Delsarte–Yudin bounds for 122 particles on the sphere S⁴ with the Coulomb repulsion 1/r

N = 122 classical particles lie on the unit sphere in ℝ⁵, and r is the chord between two. The energy E sums 1/r over all 7381 pairs, and E₀ is its minimum.

Bounds are rounded outwards (lower ones down, upper ones up). Gaps come from the printed bounds, and shares of the gap are rounded so that they add up.

With t = x·y = 1 − r²/2, a pair has f(t) = 1/(2 − 2t)^(1/2). The zonal polynomials of S⁴ are P₁ = t, P₂ = (5t² − 1)/4, P₃ = (7t³ − 3t)/4, P₄ = (21t⁴ − 14t² + 1)/8, P₅ = (33t⁵ − 30t³ + 5t)/8, P₆ = (429t⁶ − 495t⁴ + 135t² − 5)/64, P₇ = (715t⁷ − 1001t⁵ + 385t³ − 35t)/64, … By the addition theorem, each structure factor S_k = 1 + (1/61) Σ_pairs P_k(t) is a sum of squares. For h = Σ c_k P_k,
E = 7442 c₀ − 61 h(1) + Σ_pairs (f − h) + 61 Σ_(k≥1) c_k S_k,
so E₀ ≥ 7442 c₀ − 61 h(1) if h ≤ f and c₁, c₂, … ≥ 0.

Where should h touch f? The uniform moments are ⟨t^j⟩ = 0, 1/5, 0, 3/35, 0, 1/21, 0, 1/33, 0, … If S₁ to S_m vanished, a particle's 121 partners would have Σ t^j = 122⟨t^j⟩ − 1 = −1, 117/5, −1, 331/35, −1, 101/21, −1, 89/33, −1, … up to j = m. Rule m, the Gauss or Radau quadrature for these sums, puts w partners at each root t of a polynomial. As f's derivatives are nonnegative, its Hermite interpolant there is an h ≤ f. Each has c_k ≥ 0, and proves E₀ ≥ 61 Σ w f. The last column is the rule's own 1 + Σ w P_(m+1)(t), which no real configuration can make negative. All entries are calculated from the unrounded t and w.
m | polynomial | t (w) | f(t) | lower bound | S_(m+1)
1 | 121t + 1 | −0.008 (121) | 0.7042 | 5197 | −29
2 | (t + 1)(75t − 14) | −1 (19.88), 0.187 (101.12) | 0.5000, 0.7841 | 5442 | −32
3 | 145t² + 5t − 28 | −0.457 (59.27), 0.423 (61.73) | 0.5858, 0.9305 | 5621 | −13
4 | (t + 1)(98t² − 23t − 14) | −1 (5.81), −0.278 (68.59), 0.513 (46.6) | 0.5000, 0.6254, 1.013 | 5674.3 | −13
5 | 357t³ + 35t² − 143t − 5 | −0.667 (26.67), −0.035 (62.9), 0.604 (31.43) | 0.5477, 0.6951, 1.123 | 5711.8 | −6.3
6 | (t + 1)(483t³ − 91t² − 161t + 13) | −1 (2.2), −0.532 (36.7), 0.079 (56.78), 0.642 (25.33) | 0.5000, 0.5712, 0.7367, 1.182 | 5723.64 | −5.6
7 | 378t⁴ + 105t³ − 217t² − 35t + 13 | −0.787 (11.97), −0.348 (41.16), 0.187 (47.08), 0.670 (20.79) | 0.5289, 0.6090, 0.7843, 1.232 | 5729.79 | −1.4
8 | (t + 1)(429t⁴ + 54t³ − 234t² − 18t + 13) | −1 (0.69), −0.721 (15.65), −0.293 (40.58), 0.213 (44.12), 0.675 (19.96) | 0.5000, 0.5390, 0.6219, 0.7968, 1.241 | 5730.58 | 2.3
At m = 9, 561t⁵ + 1155t⁴ − 90t³ − 630t² − 55t + 35 has a root outside (−1, 1). Rule 8 has S₁₀ = 6.7, S₁₁ = −2.0, S₁₂ = −1.6, S₁₃ = 1.3, S₁₄ = 1.9.

For an explicit h of degree 7, round the nodes to −0.8, −0.8, −0.35, −0.35, 0.2, 0.2, 0.65, 0.65 (doubled where h is tangent). Calculated unrounded and shown to 6 decimals, f's divided differences are
order 0: 0.527046, 0.527046, 0.608581, 0.608581, 0.790569, 0.790569, 1.195229, 1.195229
order 1: 0.146402, 0.181187, 0.2254, 0.330889, 0.494106, 0.899243, 1.707469
order 2: 0.077302, 0.098251, 0.191797, 0.296758, 0.900304, 1.79606
order 3: 0.046554, 0.093547, 0.190839, 0.603545, 1.990568
order 4: 0.046993, 0.097292, 0.412707, 1.387023
order 5: 0.050299, 0.217527, 0.974316
order 6: 0.11533, 0.521923
order 7: 0.280409
h = 0.527046 + 0.146402(t + 0.8) + 0.077302(t + 0.8)² + 0.046554(t + 0.8)²(t + 0.35) + 0.046993(t + 0.8)²(t + 0.35)² + 0.050299(t + 0.8)²(t + 0.35)²(t − 0.2) + 0.11533(t + 0.8)²(t + 0.35)²(t − 0.2)² + 0.280409(t + 0.8)²(t + 0.35)²(t − 0.2)²(t − 0.65)
= 0.706754 + 0.354931t + 0.275385t² + 0.198191t³ + 0.080751t⁴ + 0.204231t⁵ + 0.465841t⁶ + 0.280409t⁷
= 0.790936 + 0.530983 P₁ + 0.432772 P₂ + 0.337 P₃ + 0.235528 P₄ + 0.14468 P₅ + 0.069496 P₆ + 0.0251 P₇.
Here f − h = (t + 0.8)²(t + 0.35)²(t − 0.2)²(t − 0.65)² f⁽⁸⁾(ξ)/40320 ≥ 0, h(1) = 2.5665 and E₀ ≥ 5729.5.

Rule 8 violates S₁₁ ≥ 0. Linear programs go further, with h ≤ f proved in interval arithmetic.
degree | k > 8 held at S_k ≈ 0 | nearest shells t (w) with w ≥ 0.01, uncertified | lower bound | next S_k ≤ −0.002 (k ≤ 26) | seconds
11 | 11 | −0.277 (39.51), 0.217 (43.47), 0.676 (19.86) | 5730.65 | S₁₂ = −3.3 | 0.07
12 | 11, 12 | −0.172 (27.86), 0.234 (40.16), 0.678 (19.52) | 5730.83 | S₁₃ = −1.7 | 0.07
13 | 11, 12, 13 | −0.066 (22.03), 0.251 (36.09), 0.679 (19.28) | 5730.94 | S₁₄ = −0.42 | 0.08
14 | 11, 12, 13, 14 | −0.043 (21.37), 0.255 (35.02), 0.679 (19.24) | 5730.96 | S₁₇ = −0.35 | 0.07
26 | 11, 12, 13, 14, 17, 21 | −0.04 (21.2), 0.256 (34.91), 0.679 (19.23) | 5730.96 | – | 0.1

The best of 1000 numerical descents has, numerically, 122 inequivalent sites, with t from −0.94 to 0.756. Its verified energy gives 5730.96 ≤ E₀ ≤ 5732.55. Random positions average 5904.8, so the correlation energy (the amount that the upper bound saves) is 172.3. Relative to the correlation energy, the gap is 311% at degree 1, 169% at 2, 65% at 3, 34% at 4, 12% at 5, 5.2% at 6, 1.6% at 7, 1.1% at 8, 1.1% at 11, 1.0% at 12, 0.93% at 13, 0.92% at 14 and 0.92% at 26.

Of the remaining gap of 1.59, Σ (f − h) supplies 45.1% (all shares are uncertified, and from unrounded values). Here the trial's pairs are assigned to the relaxed optimum's nearest shell in t:
r | partners, relaxed | partners, trial | share of gap
0.801 | 19.2 | 20.02 | 38.9%
1.220 | 34.9 | 34.2 | 5.8%
1.442 | 21.2 | 21.64 | 0.3%
1.650 | 26.5 | 16.77 | under 0.1%
1.678 | 4.91 | 14.67 | under 0.1%
1.836 | 9.20 | 7.26 | under 0.1%
1.917 | 4.84 | 6.16 | 0.1%
1.983 | 0.26 | 0.28 | under 0.1%
The S_k supply 54.9%, with 10.0% from those that the next table leaves out. Forbidding P_k at degree 26 adds the last column to the relative gap. A 0 means zero within the solvers' tolerance.
k | c_k | relaxed S_k | trial S_k | share of gap | loss
1 | 0.536 | 0 | 2.4×10⁻⁸ | under 0.1% | 862%
2 | 0.445 | 0 | 3.0×10⁻⁵ | 0.1% | 264%
6 | 0.0938 | 0 | 0.0090 | 3.2% | 9.9%
7 | 0.0402 | 0 | 0.062 | 9.6% | 3.3%
8 | 0.0105 | 0 | 0.55 | 22.4% | 0.067%
9 | 0 | 3.6 | 3.5 | 0% | 0
10 | 0 | 3.4 | 2.0 | 0% | 0
11 | 0.00252 | 0 | 0.39 | 3.7% | 0.10%
12 | 0.00330 | 0 | 0.47 | 5.9% | 0.18%

No slack term can exceed the gap, so a ground state has every r ≥ 0.24 (by interval bounds on the last f − h; the trial's least is 0.699) and S₁ ≤ 1.59/(61c₁) ≤ 0.049, or |Σx| ≤ 2.5.